²⁰Ne in the d5/2–s1/2 shell model with a Gaussian force

²⁰Ne is modelled as two protons and two neutrons outside an inert ¹⁶O core, in the finite basis of the orbits 0d5/2 and 1s1/2 at ε = 0 and 0.9 MeV. They interact only through the force v exp(−r₁₂²/(0.6 b)²), for oscillator orbitals of length b, with v = −72, −48, 0 and 0 MeV in triplet-even, singlet-even, triplet-odd and singlet-odd states. Bound the ground-state energy E, the lowest of 110 levels.

Bounds are rounded outwards (lower ones down, upper ones up). Gaps come from the printed numbers.

Diagonal elements of the interaction V, in MeV:
d5/2–d5/2, J = 0…5: −1.64, −1.37, −0.44, −0.88, −0.22, −1.63
d5/2–s1/2, J = 2, 3: −0.57, −1.43 (T = 0) and −0.57, 0 (T = 1)
s1/2–s1/2, J = 0, 1: −1.35, −2.02
Between J = 0 pairs in d5/2, s1/2, V ≈ [−1.64, −0.53; −0.53, −1.35].

Average over all determinants of protons (d5/2)², neutrons (d5/2)². Pair counts times means of the unrounded V, isospin 0 then 1, are (7/3)·(−1.344) + (11/3)·(−0.385) for d5/2–d5/2. With Σε = 0, this centroid gives E ≤ −4.54.

H is the sum over 6 pairs of V + (ε₁ + ε₂)/3, whose lowest eigenvalues, with their (J, T), are at least −1.938 (1, 0), −1.888 (0, 1), −1.736 (3, 0) and −1.635 (5, 0). So E ≥ 6·(−1.938) ≥ −11.63. By Yang's bound one pair state holds at most 4·14/(2·16) = 7/4 pairs, so filling the multiplets gives E ≥ (21/4)·(−1.938) + (3/4)·(−1.888) ≥ −11.60.

Minimizing ⟨H⟩ over two-body density matrices that obey necessary conditions gives a lower bound. Coupled to good angular momentum, the matrix has 16 entries. D, Q and G require ⟨O†O⟩ ≥ 0 for O = aa, a†a† and a†a, and T1 and T2 require ⟨O†O + OO†⟩ ≥ 0 for a†a†a† and a†a†a, in blocks labelled by the rank and isospin of O. Where a row's optimum clearly violates a block not yet imposed, one is named.
conditions | blocks, largest size | E ≥ | gap | violated eigenvalue | time
D | 8, 2 | −11.63 | 55% | G(0, 1): −1.0 | 10 ms
DQ | 16, 2 | −11.63 | 55% | G(0, 1): −1.0 | 20 ms
DG | 20, 3 | −9.85 | 16% | T2(1/2, 1/2): −0.051 | 20 ms
DQG | 28, 3 | −9.85 | 16% | T2(1/2, 1/2): −0.051 | 30 ms
+T1 | 40, 6 | −9.85 | 16% | T2(1/2, 1/2): −0.051 | 40 ms
+T2 | 55, 18 | −9.33 | 4.8% | – | 0.1 s
From above, Hartree–Fock (50 ms) gives −7.50 and diagonalization (110 states, 20 ms) gives −9.11. So −9.33 ≤ E ≤ −9.11 MeV, with the lower bound from the +T2 row, whose own certificate isn't printed. Gaps to that upper bound are shares of 4.57 MeV, the trial state's gain below the centroid.

In the trial state, the DQG certificate's squares make up its gap of 0.74 MeV (G 63%, D 37%). Of its 12 G blocks, these matter most. Listed, from unrounded values, are the lowest eigenvalue at the DQ optimum, the MeV lost if the block is dropped, its squares' value in the trial state, and the main transitions in its leading square.
block | eigenvalue | loss | value | transitions
(0, 1) | −1.00 | 1.1 | 0.01 | 81% d5/2→d5/2, 19% s1/2→s1/2
(2, 0) | −0.28 | 0.34 | 0.13 | 53% s1/2→d5/2, 47% d5/2→s1/2
(1, 0) | −0.28 | 0.25 | 0.02 | 94% d5/2→d5/2, 6% s1/2→s1/2
(5, 0) | 0.52 | 0.23 | 0.23 | 100% d5/2→d5/2
(3, 0) | −0.12 | 0.032 | 0.07 | 46% d5/2→d5/2, 29% s1/2→d5/2, 25% d5/2→s1/2

The orbits' occupations (uncertified), and the number of pairs in the fullest J = 0 isotriplet, with I the total spin:
optimum | d5/2 | s1/2 | pairs | ⟨I²⟩
DQ | 2.00 | 2.00 | <0.001 | −26.0
DQG | 3.10 | 0.90 | 2.22 | 0.5
+T1 | 3.10 | 0.90 | 2.22 | 0.5
+T2 | 3.33 | 0.67 | 1.93 | 0.3
Hartree–Fock | 3.37 | 0.63 | 0.78 | 14.5
diagonalization | 3.37 | 0.63 | 1.86 | 0

With ⟨H⟩ ≤ −9.11 added, the last rung proves that the lowest state has, on average, 2.54 to 3.83 nucleons in d5/2 and 0.17 to 1.46 in s1/2. So d5/2 holds at least 0.17 fewer than the 4 of simple filling.